Raising a lower bound with batches of operators: 6 electrons in 6 orbitals of 1,2,4,5-tetrazine with its C4–H8 bond stretched to 1.40 Å

1,2,4,5-tetrazine (C₂H₂N₄, SMILES c1nncnn1, with its heavy atoms numbered from the left), with its C4–H8 bond stretched from 1.08 to 1.40 Å. Bond lengths in Å: N2–N3, N5–N6 1.30; N3–C4, C4–N5, C1–N6 1.32. We keep 6 electrons in 6 localized RHF/6-31G orbitals, and freeze the other 36. Filled in the mean field: 1 = σ(C4–H8), 2 = π(N2–N3–C4), 3 = π(C4–N5–N6). Empty: 4 = π*(C1–N6–N5), 5 = π*(N3–C4–N5), 6 = σ*(C4–H8).

Let a_p and b_p remove an up and a down electron from orbital p, and E_pq = a_p†a_q + b_p†b_q. Then H = Σ h_pq E_pq + ½ Σ (pq|rs) (E_pq E_rs − δ_qr E_ps) is defined by these rounded integrals, with h_pq = h_qp and (pq|rs) = (qp|rs) = (rs|pq). Any others are set to zero. That can drop small repulsion integrals, apart from their mean field, which we add to h. With that and the rounding, this H is only a model of the active space. Energies are in millihartree.
h11 = −2367, h22 = −2066, h33 = −2066, h44 = −1408, h55 = −1899, h66 = −1768, h12 = 5, h13 = 5, h14 = −5, h16 = −254, h23 = −177, h24 = 51, h25 = 115, h26 = −1, h34 = −121, h35 = 115, h36 = −1, h45 = −16, h46 = −5, h56 = 9
(11|11) = 609, (11|22) = 279, (11|33) = 279, (11|44) = 200, (11|55) = 387, (11|66) = 580, (22|22) = 443, (22|33) = 269, (22|44) = 258, (22|55) = 372, (22|66) = 272, (33|33) = 443, (33|44) = 390, (33|55) = 372, (33|66) = 272, (44|44) = 481, (44|55) = 293, (44|66) = 198, (55|55) = 465, (55|66) = 373, (66|66) = 602
(12|12) = 8, (13|13) = 8, (15|15) = 28, (16|16) = 162, (23|23) = 28, (24|24) = 30, (25|25) = 73, (26|26) = 5, (34|34) = 86, (35|35) = 73, (36|36) = 5, (45|45) = 39, (56|56) = 20
(11|14) = 5, (11|16) = 29, (11|23) = 59, (11|24) = −16, (11|25) = −67, (11|26) = −6, (11|34) = 31, (11|35) = −67, (11|36) = −6, (11|45) = 16, (11|56) = −5, (22|16) = 59, (22|23) = 11, (22|24) = −50, (22|25) = 54, (22|26) = 7, (22|35) = −35, (22|45) = −31, (33|16) = 59, (33|23) = 11, (33|24) = 27, (33|25) = −35, (33|34) = 47, (33|35) = 54, (33|36) = 7, (33|45) = 64, (33|46) = 6, (44|16) = 34, (44|23) = −29, (44|24) = 52, (44|34) = −42, (44|35) = 51, (44|36) = 6, (44|45) = 26, (55|16) = 103, (55|23) = 51, (55|24) = −25, (55|25) = −30, (55|34) = 51, (55|35) = −30, (55|45) = 23, (66|12) = 6, (66|13) = 6, (66|16) = −12, (66|23) = 55, (66|24) = −15, (66|25) = −62, (66|26) = −7, (66|34) = 29, (66|35) = −62, (66|36) = −7, (66|45) = 15, (66|56) = −6
(12|13) = 8, (12|15) = −14, (12|16) = −5, (12|26) = 5, (12|36) = 5, (12|56) = −11, (13|15) = −14, (13|16) = −5, (13|26) = 5, (13|36) = 5, (13|56) = −11, (15|26) = −10, (15|36) = −10, (15|56) = 21, (16|23) = 20, (16|25) = −28, (16|26) = 5, (16|34) = 7, (16|35) = −28, (16|36) = 5, (16|45) = 5, (23|24) = −12, (23|25) = −21, (23|34) = 24, (23|35) = −21, (23|45) = 6, (24|25) = −22, (24|34) = −20, (24|35) = 14, (24|45) = 14, (25|34) = −10, (25|35) = 21, (25|45) = −24, (26|36) = 5, (26|56) = −9, (34|35) = 30, (34|45) = 33, (35|45) = 32, (36|56) = −9

E₀ is the lowest energy of this finite-basis H for 6 electrons with total spin 0. ⟨H⟩ is linear in the moments γ_pq = ⟨E_pq⟩ and Γ(pq|rs) = ⟨E_pq E_rs⟩ − δ_qr γ_ps, the spin-free one- and two-electron reduced density matrices (RDMs). As H is real, we can take the state to be real, with γ_pq = γ_qp and Γ(pq|rs) = Γ(rs|pq) = Γ(qp|sr). Minimizing ⟨H⟩ over all values of the moments that meet a chosen set of necessary conditions is a semidefinite program, and gives a lower bound (the variational 2-RDM method, or bootstrap).

Our operators are the excitations E_pq, the triplet excitations M_pq = √6 b_p†a_q, the singlet pairs S_pq = b_q a_p + b_p a_q, the triplet pairs T_pq = √6 a_q a_p, the hole pairs S† and T†, and c_p = √2 a_p and c†. The square roots only clear fractions. Averaging a state over all directions of its spin leaves γ and Γ unchanged, so we always do so, for trial states too. Then γ and Γ determine the averages of our operators' products.

The N-representability conditions that we impose are:
- Sum rules, two for the number of electrons and one for the total spin: Σ γ_pp = 6, Σ_r Γ(pq|rr) = 5γ_pq and Σ_r Γ(pr|rq) = −γ_pq.
- Box bounds: 0 ≤ γ_pp ≤ 2, 0 ≤ Γ(pp|qq) ≤ 4, and any other γ is within ±1 and Γ within ±2.
- ⟨A†A⟩ ≥ 0 for each single operator A above.
- The square O†O has ⟨O†O⟩ ≥ 0 for every real combination O of the operators in a chosen basis, so that their moment matrix ⟨A†B⟩ is positive semidefinite. It has a block for each type of operator, and the constant 1 counts as type E. Complete blocks give the P (S, T), Q (S†, T†) and G (E, M) conditions.

This H is small enough to diagonalize, so we do that first. To make a trial state, we take the main kets of the exact lowest state, and optimize and round their amplitudes. This trial state, which we don't normalize, gives an upper bound. In its kets, pq creates the singlet pair a_p†b_q† + a_q†b_p†, and pp creates a_p†b_p†.
ψ = 200|11 22 33⟩ − 27|22 33 66⟩ − 17|11 22 44⟩ − 15|11 33 55⟩ − 12|11 22 55⟩ − 7|11 22 45⟩ − 7|11 23 44⟩ + 7|11 33 45⟩ + 6|11 23 55⟩ − 6|11 33 44⟩ − 4|11 24 35⟩ − 4|22 33 55⟩ − 3|11 25 33⟩ + 3|11 44 55⟩ − 3|12 33 56⟩ − 3|13 22 56⟩ − 2|11 22 34⟩ + 2|11 24 33⟩ + 2|11 25 34⟩ − 2|16 22 33⟩ + 2|22 44 66⟩ + 2|22 55 66⟩ + 2|33 55 66⟩ − |16 22 34⟩ + |16 22 35⟩ + |16 25 33⟩ − |33 45 66⟩
Its energy is U ≈ −8335.558, and its correlation energy, counted from its first ket, is 53. The orbitals hold 1.96, 1.97, 1.97, 0.03, 0.03 and 0.04 electrons. By the gap we mean U minus the lower bound, and by a gain or loss a rise or fall of the lower bound. We also solve with complete blocks beforehand, and use that bound and E₀ to judge our progress and decide when to stop.

We start with these operators in the basis:
Complete blocks: E, M, T†
The bound is then −8354.47.

For a large molecule, one solve for each operator is too slow, so here we add batches of up to 8. A candidate is an operator or small group that would give its block a negative eigenvalue at the minimizer, and its square is that of the lowest eigenvector. In each round we shortlist up to 80 candidates, by cheap estimates that use ψ. Choices are made before rounding, and ties or very near ties are broken arbitrarily. Gains, losses and computed bounds follow from the rounded gaps, so a very small gain or loss shows as zero. Moments, matrix entries, weights and other diagnostics are each rounded from unrounded values, so they can disagree in the last digits, or show as zero when small. Numbers are computed in floating point unless they are called proved. Proved bounds are rounded outwards, and the windows between them come from the printed numbers, as do percentages. By the minimizer we mean the optimal moments, taken near their analytic centre if they aren't unique.

If a square averages to −v at the minimizer, forcing it up to zero should raise the bound by about kv²/2, where k is its stiffness. A new operator often gains more than that, since it allows other squares too. One extra solve gives the stiffness of every square: 1/k = gᵀ(∇²Φ)⁻¹g, where g is the gradient of that average with respect to the independent moments, and Φ = −μ Σ log det is the interior-point solver's barrier, summed over the blocks and scalar inequalities, at the central path's point with μ = gap/200.

Candidates can overlap, if they push the minimizer the same way. With C_ij = g_iᵀ(∇²Φ)⁻¹g_j, the overlap of two is C_ij/√(C_ii C_jj), and a batch's joint estimate is the maximum of w·v − wᵀCw/2 over weights w ≥ 0. We fill batches in several ways: by violation per operator, by estimate per operator, by whatever adds most to the joint estimate per operator, and by estimate within each of the two most promising blocks, if that gives a full batch that is new. To offset the factors √6, we divide the violations in blocks M, T and T† by 3 before comparing them. We then solve again for each batch and keep the best. The gains of single candidates and pairs are shown only for comparison, and the pairs are mostly those with the lowest and highest overlaps.

The dual solution is a certificate: it writes ⟨H⟩ as the bound plus nonnegative terms, such as weighted squares. A term's slack is its value in ψ, so the slacks add up to the gap and show where the bound, or ψ, falls short. In a tight certificate, an operator's square can therefore have a large weight only if the operator nearly annihilates ψ. A certificate's split into squares isn't unique, so squares that we quote in different places can come from different splits.

Round 1. The gap is 18.91.
Slack in each block or other part of the certificate, leaving out any that rounds to zero: E 10.4, M 7.5, T† 1.0.
The off-diagonal moments that lower the minimizer's energy most, relative to ψ, are Γ(35|35) = −0.29 (−0.12 in ψ; coefficient 73 in ⟨H⟩, counting every term with this moment), Γ(34|34) = −0.29 (−0.17 in ψ; coefficient 86 in ⟨H⟩), Γ(25|25) = −0.28 (−0.15 in ψ; coefficient 73 in ⟨H⟩) and Γ(15|15) = −0.27 (−0.04 in ψ; coefficient 28 in ⟨H⟩).
The candidates in any of the batches:
add | lowest eigenvector of the enlarged matrix | eigenvalue −v | eigenvector's square in ψ | k | kv²/2 | gain
S22, S33, S44, S55 | 0.7 S55 + 0.7 S44 + 0.2 S33 + 0.2 S22 | −0.21 | 0.078 | 180 | 4.0 | 5.25
S22†, S33†, S44†, S55† | 0.7 S22† + 0.7 S33† + 0.2 S55† + 0.2 S44† | −0.22 | 0.077 | 140 | 3.4 | 4.79
Some pairs of them:
one | other | overlap | gain from both
S22, S33, S44, S55 | S22†, S33†, S44†, S55† | 0.62 | 6.14
The batches:
filled by | candidates | sum of estimates | joint estimate | gain
most violated | S22†, S33†, S44†, S55†; S22, S33, S44, S55 | 7.4 | 4.7 | 6.14
highest estimates | S22, S33, S44, S55; S22†, S33†, S44†, S55† | 7.4 | 4.7 | 6.14
best joint estimate | S22, S33, S44, S55; S22†, S33†, S44†, S55† | 7.4 | 4.7 | 6.14
We keep S22, S33, S44, S55, S22†, S33†, S44† and S55†. To see why S55 and S22 go together, note that S55|11 33 55⟩ = S22|11 22 33⟩. These kets have amplitudes −15 and 200 in ψ, so they cancel in S55 + 0.075 S22. Its square averages to 0.023 in ψ, against 0.045 for S55 alone. The new certificate has S22 in the square of S44 + S55 + 0.2 S33 + 0.1 S22, with weight 19, and its cross terms with S22 supply 7.7 of the coefficient 30 of Γ(24|24) in ⟨H⟩.

Round 2. The gap is 12.77.
Slack by part: E 7.4, M 4.2, S 0.3, S† 0.2, T† 0.7.
The candidates in any of the batches:
add | eigenvector | −v | in ψ | k | kv²/2 | gain
S11 | S55 + 0.2 S44 + 0.1 S11 + 0.1 S33 + … | −0.070 | 0.062 | 480 | 1.2 | 2.01
S11, S66 | 0.7 S55 + 0.6 S66 + 0.2 S44 + 0.2 S11 + … | −0.18 | 0.064 | 52 | 0.84 | 2.52
S16 | 0.7 S16 + 0.7 S44 + 0.08 S33 + … | −0.0049 | 0.0080 | 100 | <0.01 | 0.00
S23 | 0.9 S44 − 0.5 S55 − 0.1 S23 + 0.05 S33 + … | −0.013 | 0.0056 | 1200 | 0.10 | 0.19
S24 | 0.7 S44 + 0.6 S55 + 0.1 S24 + 0.1 S33 + … | −0.00061 | 0.0067 | 10000 | <0.01 | 0.02
S25 | 0.7 S55 + 0.7 S44 − 0.1 S25 + 0.1 S33 + … | −0.00050 | 0.0067 | 9100 | <0.01 | 0.02
S34 | 0.8 S44 + 0.5 S55 − 0.3 S34 + 0.1 S33 + … | −0.0013 | 0.0064 | 6000 | 0.01 | 0.03
S45 | 0.7 S44 + 0.6 S55 + 0.3 S45 + 0.1 S33 + … | −0.00091 | 0.0059 | 8700 | <0.01 | 0.02
S66 | 0.6 S55 + 0.5 S66 + 0.5 S44 + 0.2 S33 + … | −0.033 | 0.053 | 56 | 0.03 | 0.02
S11†, S66† | 0.7 S11† + 0.5 S22† + 0.4 S33† + 0.2 S55† + … | −0.18 | 0.065 | 36 | 0.58 | 3.33
S16† | 0.6 S16† + 0.6 S22† + 0.5 S33† + 0.1 S55† + … | −0.0043 | 0.0053 | 200 | <0.01 | 0.00
S24† | 0.8 S22† + 0.5 S33† + 0.1 S55† − 0.1 S24† + … | −0.00046 | 0.0071 | 7700 | <0.01 | 0.01
S25† | 0.8 S22† + 0.5 S33† + 0.3 S25† + 0.1 S55† + … | −0.0012 | 0.0076 | 5700 | <0.01 | 0.02
S26† | 0.7 S22† + 0.5 S33† + 0.5 S26† + 0.1 S55† + … | −0.0066 | 0.011 | 870 | 0.02 | 0.05
S36† | 0.6 S22† + 0.6 S33† + 0.5 S36† + 0.1 S55† + … | −0.0036 | 0.012 | 780 | 0.01 | 0.02
S45† | 0.9 S22† − 0.4 S33† − 0.1 S45† + 0.05 S55† + … | −0.028 | 0.0066 | 1200 | 0.47 | 0.55
S66† | 0.7 S22† + 0.7 S33† + 0.1 S55† + 0.1 S66† + … | −0.042 | 0.048 | 100 | 0.09 | 0.07
T24, T25, T34, T35 | 0.8 T34 + 0.5 T35 − 0.3 T24 + 0.3 T25 | −0.0054 | 0.0069 | 4400 | 0.06 | 0.15
Some pairs of them:
one | other | overlap | gain from both
S11, S66 | S66† | 0.79 | 2.54
S16 | S66† | 0.00 | 0.07
S23 | T24, T25, T34, T35 | −0.28 | 0.38
S24 | S25 | 0.76 | 0.04
The batches:
filled by | candidates | sum of estimates | joint estimate | gain
most violated | S11†, S66†; S11, S66; S45†; S23; S26†; S16 | 2.01 | 1.4 | 4.52
highest estimates | S11; S45†; S11†, S66†; S23; S66; S26†; S36† | 2.41 | 1.7 | 4.50
best joint estimate | S11; S45†; S66†; T24, T25, T34, T35; S26† | 1.84 | 1.8 | 2.53
block S only | S11; S23; S66; S34; S45; S24; S16; S25 | 1.34 | 1.2 | 4.43
block S† only | S45†; S11†, S66†; S26†; S36†; S25†; S16†; S24† | 1.08 | 1.1 | 4.30
We keep S11, S16, S23, S66, S11†, S26†, S45† and S66†. Note that S66|22 33 66⟩ = S11|11 22 33⟩. These kets have amplitudes −27 and 200 in ψ, so they cancel in S66 + 0.14 S11. Its square averages to 0.0010 in ψ, against 0.071 for S66 alone. The new certificate has S11 in the square of S66 + 0.76 S55 − 0.39 S16 + 0.18 S11 + …, with weight 15, and its cross terms with S11 supply 8.0 of the coefficient 28 of Γ(15|15) in ⟨H⟩.

Round 3. The gap is 8.25.
Terms with most slack, taking at most one from each block: the square of E56 − 0.77 E21 − 0.72 E31 + 0.64 E15 + … with weight 35 has 1.3; the square of M34 − 0.99 M33 − 0.87 M22 − 0.66 M55 + … with weight 13 has 0.5; the square of T25† − 0.6 T24† + 0.58 T34† + 0.55 T35† + … with weight 43 has 0.5.
Off the diagonal, the energy is lowered most by Γ(35|35) = −0.16 (−0.12 in ψ; coefficient 73 in ⟨H⟩), Γ(34|34) = −0.199 (−0.166 in ψ; coefficient 86 in ⟨H⟩), Γ(16|16) = −0.278 (−0.261 in ψ; coefficient 162 in ⟨H⟩) and Γ(25|25) = −0.177 (−0.148 in ψ; coefficient 73 in ⟨H⟩).
The candidates in any of the batches:
add | eigenvector | −v | in ψ | k | kv²/2 | gain
S13 | 0.7 S66 + 0.6 S55 + 0.3 S44 + 0.02 S13 + … | −0.00077 | 0.0063 | 12000 | <0.01 | 0.01
S24, S35 | 0.6 S35 + 0.5 S24 + 0.5 S44 − 0.3 S66 + … | −0.013 | 0.0044 | 670 | 0.06 | 0.20
S25 | 0.7 S16 + 0.6 S55 − 0.4 S25 − 0.2 S44 + … | −0.0038 | 0.0064 | 2600 | 0.02 | 0.03
S26 | 0.9 S44 − 0.4 S16 − 0.2 S26 + 0.2 S66 + … | −0.0013 | 0.0039 | 3600 | <0.01 | 0.01
S34 | 0.7 S44 + 0.5 S55 − 0.4 S34 − 0.2 S16 + … | −0.0021 | 0.0051 | 3700 | 0.01 | 0.03
S46 | 0.7 S44 − 0.6 S55 − 0.4 S46 − 0.2 S16 + … | −0.0018 | 0.0056 | 1400 | <0.01 | 0.00
S56 | 0.7 S66 + 0.5 S55 + 0.4 S44 + 0.3 S56 + … | −0.0018 | 0.0055 | 2400 | <0.01 | 0.01
S13† | S11† − 0.2 S22† + 0.2 S13† + 0.1 S66† + … | −0.00048 | 0.0047 | 13000 | <0.01 | 0.00
S16† | 0.7 S16† − 0.5 S33† − 0.5 S22† − 0.09 S55† + … | −0.013 | 0.0036 | 260 | 0.02 | 0.01
S23† | 0.7 S11† + 0.7 S23† + 0.1 S66† + 0.05 S55† + … | −0.034 | 0.0043 | 400 | 0.23 | 0.29
S24† | 0.9 S22† − 0.3 S24† + 0.09 S55† − 0.09 S45† + … | −0.0031 | 0.0061 | 3800 | 0.02 | 0.04
S25† | 0.7 S22† + 0.6 S25† + 0.3 S11† + 0.2 S33† + … | −0.0050 | 0.0078 | 2700 | 0.03 | 0.07
S34† | 0.9 S11† + 0.4 S34† + 0.2 S33† + 0.2 S22† + … | −0.0033 | 0.0087 | 250 | <0.01 | 0.00
S35† | 0.8 S11† + 0.5 S22† − 0.2 S33† − 0.2 S35† + … | −0.00078 | 0.0074 | 4700 | <0.01 | 0.00
S36† | 0.9 S22† + 0.4 S33† + 0.2 S36† + 0.1 S55† + … | −0.0010 | 0.0049 | 2700 | <0.01 | 0.00
T16, T24, T34 | 0.9 T16 + 0.4 T34 − 0.2 T24 | −0.0048 | 0.0052 | 3600 | 0.04 | 0.08
Some pairs of them:
one | other | overlap | gain from both
S13 | S56 | 0.41 | 0.02
S24† | S25† | −0.27 | 0.32
S25† | S35† | 0.37 | 0.09
S34† | S35† | 0.04 | 0.02
The batches:
filled by | candidates | sum of estimates | joint estimate | gain
most violated | S23†; S16†; S24, S35; S25†; S25; S34†; S24† | 0.38 | 0.40 | 1.12
highest estimates | S23†; S25†; S24, S35; S16†; S24†; S25; S34 | 0.39 | 0.41 | 1.44
best joint estimate | S23†; S25; S24†; S25†; T16, T24, T34; S16† | 0.36 | 0.46 | 0.88
block S† only | S23†; S25†; S16†; S24†; S13†; S35†; S36†; S34† | 0.30 | 0.33 | 1.08
block S only | S24, S35; S25; S34; S56; S13; S26; S46 | 0.09 | 0.09 | 0.79
We keep S24, S25, S34, S35, S16†, S23†, S24† and S25†. Since S24 takes an electron from the nearly empty π*(C1–N6–N5), it nearly annihilates ψ, and its square averages to only 0.024 there. The new certificate has S24 in the square of S34 − 0.7 S24 − 0.68 S44 + 0.3 S16 + …, with weight 53, and its cross terms with S24 supply 101 of the coefficient 104 of Γ(24|44) in ⟨H⟩.

With 24 operators added, the bound is −8342.37 and the gap is 6.81. We stop here, because little is left to gain in this way.

To judge what completing one block would gain, we can add up kv²/2 over the negative eigenvectors that it would have at the last minimizer:
block | lowest eigenvalue | Σ kv²/2 | gain
S | −0.012 | 0.06 | 0.29
S† | −0.0089 | 0.06 | 0.44
T | −0.0067 | 0.09 | 0.30
Completing every block, which gives all of P, Q and G, would leave a gap of 5.87. Adding the T1 and T2 conditions as well, ⟨O†O + OO†⟩ ≥ 0 for every cubic O, would leave 1.120.

Call an orbital full if it holds over 1.5 electrons in ψ, empty if under 0.5, and otherwise half-full. This is what the bound loses when a whole class of operators is taken out of the basis, leaving aside the constant and any linear operators:
block | takes electrons from | puts them into | operators | loss
E | full | full | 9 | 25.6
E | empty | full | 9 | 58.9
E | full | empty | 9 | 48.9
E | empty | empty | 9 | 39.6
M | full | full | 9 | 0.72
M | empty | full | 9 | 9.98
M | full | empty | 9 | 9.77
M | empty | empty | 9 | 0.70
S | full, full | – | 4 | 2.49
S | empty, full | – | 5 | 0.74
S | empty, empty | – | 3 | 2.48
S† | – | full, full | 4 | 2.31
S† | – | empty, full | 4 | 0.27
S† | – | empty, empty | 4 | 2.30
T† | – | full, full | 3 | 0.01
T† | – | empty, full | 9 | 1.15
T† | – | empty, empty | 3 | 0.00

The sum-of-squares certificate for the conditions that we chose, rounded to rational numbers and verified in exact arithmetic, proves E₀ ≥ −8342.37. These are some of its main squares:
weight | operator | slack
287 | E16 − 0.21 E66 − 0.16 E11 + 0.34 + … | 0.7
154 | E11 + E66 − 0.52 E25 − 2.08 + … | 0.5
120 | E35 + 0.69 E33 + 0.57 E44 − 1.38 + … | 0.6
73 | E25 − 0.76 E33 − 0.51 E44 + 1.55 + … | 0.4
63 | M16 − 0.22 M55 − 0.16 M25 − 0.15 M61 + … | 0.4
46 | M34 + 0.46 M35 − 0.35 M24 + 0.22 M25 + … | 0.3
The sum E11 + E66 counts the electrons in σ(C4–H8) and σ*(C4–H8) together, and that number fluctuates much less than its parts: its variance is 0.0015 in ψ, against 0.072 for E66 alone.

With the trial state, we have proved −8342.37 ≤ E₀ ≤ −8335.55, a window of 6.82, or 13% of ψ's correlation energy. Our earlier diagonalization gave E₀ ≈ −8336.62, so the lower bound is off by 5.75 and the upper by 1.07.